Free energy of the spin-½ Heisenberg ferromagnet on the square lattice at T = 5

The infinite square lattice has a site at each integer (x,y). Bonds join sites that differ by (1,0) or (0,1). Each site has Pauli matrices σ = (X, Y, Z), and H is the sum of −σᵢ·σⱼ over bonds. Bound f = −T ln tr e^(−H/T) per site.

Bounds are rounded outwards (lower ones down, upper ones up). Gaps and their scale Δ come from the printed numbers, and Δ is rounded up.

Cover the lattice with copies of a tile of N sites. The product of their Gibbs states gives Nf ≤ −T ln tr e^(−H_tile/T) + ⟨cut bonds⟩ (Gibbs–Bogoliubov). For a lower bound, put bonds related by H's symmetries in one class, and divide each coupling in the tile by the share of its class that the tiles keep. H is then the mean of that tiling's symmetric images, and as f is concave in H, Nf is at least the scaled tile's free energy.

The tile 1 = (0,0), 2 = (0,1), repeated by (1,0) and (0,2), has these levels.
total spin 0: 3
total spin 1: −1
The trace is 3e^(1/5) + e^(−3/5) ≈ 4.213, and the cut bonds average zero, so f ≤ −3.5954. Scaling 1–2 by 4 makes the trace 3e^(4/5) + e^(−12/5) ≈ 6.7673, so f ≥ −4.7803.

The tile 1 = (0,−1), 2 = (0,0), 3 = (0,1), repeated by (1,0) and (0,3), has these levels.
total spin 1/2: 0, 4
total spin 3/2: −2
The trace is 4e^(2/5) + 2 + 2e^(−4/5) ≈ 8.866, so f ≤ −3.6370. Scaling 1–2, 2–3 by 3 makes the trace 4e^(6/5) + 2 + 2e^(−12/5) ≈ 15.462, so f ≥ −4.5640.

The tile 1 = (0,−1), 2 = (1,−1), 3 = (0,0), 4 = (1,0), repeated by (2,0) and (0,2), has these levels.
total spin 0: 0, 8
total spin 1: 0 (×2), 4
total spin 2: −4
The trace is 5e^(4/5) + 7 + 3e^(−4/5) + e^(−8/5) ≈ 19.678, so f ≤ −3.7243. Scaling 1–2, 1–3, 2–4, 3–4 by 2 makes the trace 5e^(8/5) + 7 + 3e^(−8/5) + e^(−16/5) ≈ 32.412, so f ≥ −4.3482.

The tile 1 = (−1,−1), 2 = (0,−1), 3 = (−1,0), 4 = (0,0), 5 = (−1,1), 6 = (0,1), repeated by (2,0) and (0,3), has these levels.
total spin 0: the characteristic polynomial has the factor E³ − 15E² + 27E + 51, and the levels are −1.128, 1, 3.611, 5, 12.518
total spin 1: the characteristic polynomial has the factor E⁴ − 10E³ − 8E² + 138E + 7, and the levels are −3.486, 2 − √17, −1, −0.051, 3, 4.296, 5, 2 + √17, 9.241
total spin 2: −5, −3, −1 (×2), 3
total spin 3: −7
With them unrounded, the trace is 7e^(7/5) + 5e^(1) + 3e^(0.70) + 5e^(3/5) + 3e^(0.42) + … ≈ 91.73, so f ≤ −3.7657. Scaling 1–2, 1–3, 2–4, 3–4, 3–5, 4–6, 5–6 by 12/7 makes the trace 7e^(12/5) + 5e^(12/7) + 3e^(1.20) + 5e^(1.03) + 3e^(0.73) + … ≈ 163.65, so f ≥ −4.2482.

These are the bounds from the most compact tiles found, with times that leave out that search.
N | bonds kept | f ≥ | f ≤ | time
2 | 1 of 4 | −4.7803 | −3.5954 | <0.01 s
3 | 2 of 6 | −4.5640 | −3.6370 | <0.01 s
4 | 4 of 8 | −4.3482 | −3.7243 | <0.01 s
6 | 7 of 12 | −4.2482 | −3.7657 | 0.01 s
8 | 10 of 16 | −4.2071 | −3.7864 | 0.03 s
9 | 12 of 18 | −4.1702 | −3.8071 | 0.05 s
11 | 15 of 22 | −4.1564 | −3.8142 | 0.5 s
12 | 17 of 24 | −4.1372 | −3.8278 | 2 s

Now order the sites by y, then x. Give each a shield, a few earlier sites, and let h be its bonds to earlier sites. By strong subadditivity, f is at least the mean over sites of ⟨h⟩ − T[S(site and shield) − S(shield)]. Each term alone is at least −T ln λmax(R), where R is e^(−h/T) traced over the site.
(0,0) has the earlier neighbours (−1,0), (0,−1), and R has eigenvalues 2.000, 2.2887 (×3). Its shield then grows by (1,−1), (2,−1), (3,−1), (−2,0).
So −5 ln(2.2887) gives f ≥ −4.14. The Markov entropy decomposition instead minimizes that mean over density matrices that agree wherever their images under H's symmetries overlap, with shields grown to k sites. Its gap to the best tiling's f ≤ −3.8278 is given relative to Δ = 0.521, the most that the best lower bound lets f lie below −T ln 2.
k | unknown averages | f ≥ | gap/Δ | time
2 | 2 | −4.1399 | 60% | 0.06 s
3 | 7 | −4.0031 | 34% | 0.06 s
4 | 25 | −3.9915 | 31% | 0.1 s
5 | 94 | −3.9911 | 31% | 0.5 s
6 | 297 | −3.9858 | 30% | 4 s

These are some uncertified averages in the density matrices that attain those bounds, with a dash where none of them holds the sites.
average | k = 2 | k = 3 | k = 6
⟨XX⟩ on (0,0), (1,0) | 0.202 | 0.170 | 0.160
⟨ZZ⟩ on (0,0), (1,−1) | 0.333 | 0.109 | 0.062
⟨ZZ⟩ on (−1,0), (1,−1) | – | 0.235 | 0.019

For comparison, the high-temperature series −T ln 2 − 3T⁻¹ + 2T⁻² + (7/2)T⁻³ is no bound. It is set beside the bounds on f here.
T | k = 5 ≥ | tiles ≤ | series
20 | −14.009 | −13.965 | −14.008
10 | −7.213 | −7.128 | −7.208
5 | −3.992 | −3.827 | −3.958
5/2 | −2.650 | −2.341 | −2.389
5/4 | −2.229 | −1.760 | −0.194